Effective mass along ∇y from the ground state's density, in a rectangular lattice with plane group pg

In the infinite continuum, H = −∇² + (∇²√ρ)/√ρ has ground state √ρ, where

ρ = 1 + 0.3 C₁ − 0.6 C₂ + 0.6 C₃
C₁ = cos x
C₂ = sin x cos y
C₃ = sin 2x sin y

The coordinates are the phases of the reciprocal basis vectors, in which ∇² = ∂x² + 2∂y². For small k along ∇y the lowest band is φ|k|². Bound φ = m/m*, which is also a mean-field condensate's superfluid fraction at this density.

Bounds are rounded outwards (lower ones down, upper ones up). Percentages come from the printed numbers.

For periodic u, the state √ρ exp(iκ(y + u)) has energy κ²J, where J = ⟨ρ|∇(y + u)|²⟩ is a mean over the cell. The best u is exact to order κ², so φ = min J/2. Subdividing the cell proves 0.05 ≤ ρ ≤ 1.95, so φ ≥ 0.05. By Cauchy–Schwarz, any conserved current also gives a lower bound. A uniform one gives φ ≥ 1/⟨1/ρ⟩ ≥ 0.64, and straight streamlines (Leggett) the mean of each line's harmonic mean, φ ≥ 0.77. At fixed y, ρ averages to 1, so no u(y) improves on φ ≤ 1.

Any u has a residual r = ∇·ρ∇(y + u), and correcting it would lower J by exactly ⟨r (−∇·ρ∇)⁻¹ r⟩. Replacing ρ there by its extremes puts the minimum between J − R/0.05 and J − R/1.95, where R = ⟨r (−∇²)⁻¹ r⟩. These twelve waves are needed, with −∇²f = tf:

wave | t | mean square
f₁ = sin x sin y | 3 | 1/4
f₂ = sin 2x cos y | 6 | 1/4
f₃ = cos x | 1 | 1/2
f₄ = sin x cos y | 3 | 1/4
f₅ = sin 2x sin y | 6 | 1/4
f₆ = sin 2y | 8 | 1/2
f₇ = cos 3x | 9 | 1/2
f₈ = cos x cos 2y | 9 | 1/4
f₉ = sin 3x cos y | 11 | 1/4
f₁₀ = cos 2x sin 2y | 12 | 1/4
f₁₁ = cos 3x cos 2y | 17 | 1/4
f₁₂ = cos 4x sin 2y | 24 | 1/4

∇y·∇C₁ = 0, ∇y·∇C₂ = −2 f₁ and ∇y·∇C₃ = 2 f₂. So u = 0 has r = 1.2 f₁ + 1.2 f₂ and R = 1.2²×(1/4)/3 + 1.2²×(1/4)/6 ≈ 0.1800, giving −0.80 ≤ φ ≤ 0.96, which gains nothing from below. Next vary u in f₁ and f₂.

−∇·(C₁∇f₁) = 2 f₅
−∇·(C₂∇f₁) = f₆ − (3/2) f₁₀
−∇·(C₃∇f₁) = −(1/4) f₃ − (3/4) f₇ − (3/4) f₈ + (7/4) f₁₁
−∇·(C₁∇f₂) = 2 f₄ + 4 f₉
−∇·(C₂∇f₂) = (1/2) f₃ − (3/2) f₇ + (3/2) f₈ − (5/2) f₁₁
−∇·(C₃∇f₂) = f₆ − 3 f₁₂

With coefficients c₁ and c₂, J = 2 − 0.6 c₁ − 0.6 c₂ + 0.75 c₁² + 1.5 c₂². Near its minimum, u = 0.4 f₁ + 0.2 f₂ has J ≈ 1.820 and
r = 0.12 f₃ − 0.12 f₄ − 0.24 f₅ + 0.12 f₆ + 0.36 f₈ − 0.24 f₉ − 0.36 f₁₀ − 0.72 f₁₁ + 0.36 f₁₂.
Then R ≈ 0.0283 (its largest parts being 27% from f₁₁, 25% from f₃ and 13% from f₈), so 0.62 ≤ φ ≤ 0.91. The best u has the symmetry of ∇y·∇ρ, and all such waves up to a cutoff give:

symmetrized waves in u | J/2 ≤ | φ ≥ | φ ≤ | width/(1 − φ) | time
6 with t ≤ 6 | 0.91 | 0.69 | 0.90 | 188% | 0.8 ms
15 with t ≤ 12 | 0.90 | 0.77 | 0.90 | 116% | 3 ms
37 with t ≤ 33 | 0.891 | 0.870 | 0.890 | 18% | 1 ms
84 with t ≤ 75 | 0.8886 | 0.8860 | 0.8886 | 2.3% | 1 ms
191 with t ≤ 171 | 0.88830 | 0.88806 | 0.88829 | 0.21% | 2 ms
421 with t ≤ 384 | 0.888260 | 0.888248 | 0.888260 | 0.011% | 8 ms

So 1.125796 ≤ m*/m ≤ 1.125812. Second order in ρ − 1 gives 1 − 0.1800/2, which is provably too high, by about 19% of 1 − φ. Along ∇x, φ lies in [0.828, 0.829], so that direction is heavier.

Changing the modulation gives:

ρ | second order | certified φ
1 + 0.15 C₁ − 0.3 C₂ + 0.3 C₃ | 0.978 | [0.976, 0.977]
1 − 0.6 C₂ + 0.6 C₃ | 0.910 | [0.894, 0.895]
1 + 0.3 C₁ + 0.6 C₃ | 0.970 | [0.966, 0.967]
1 + 0.3 C₁ − 0.6 C₂ | 0.940 | [0.934, 0.935]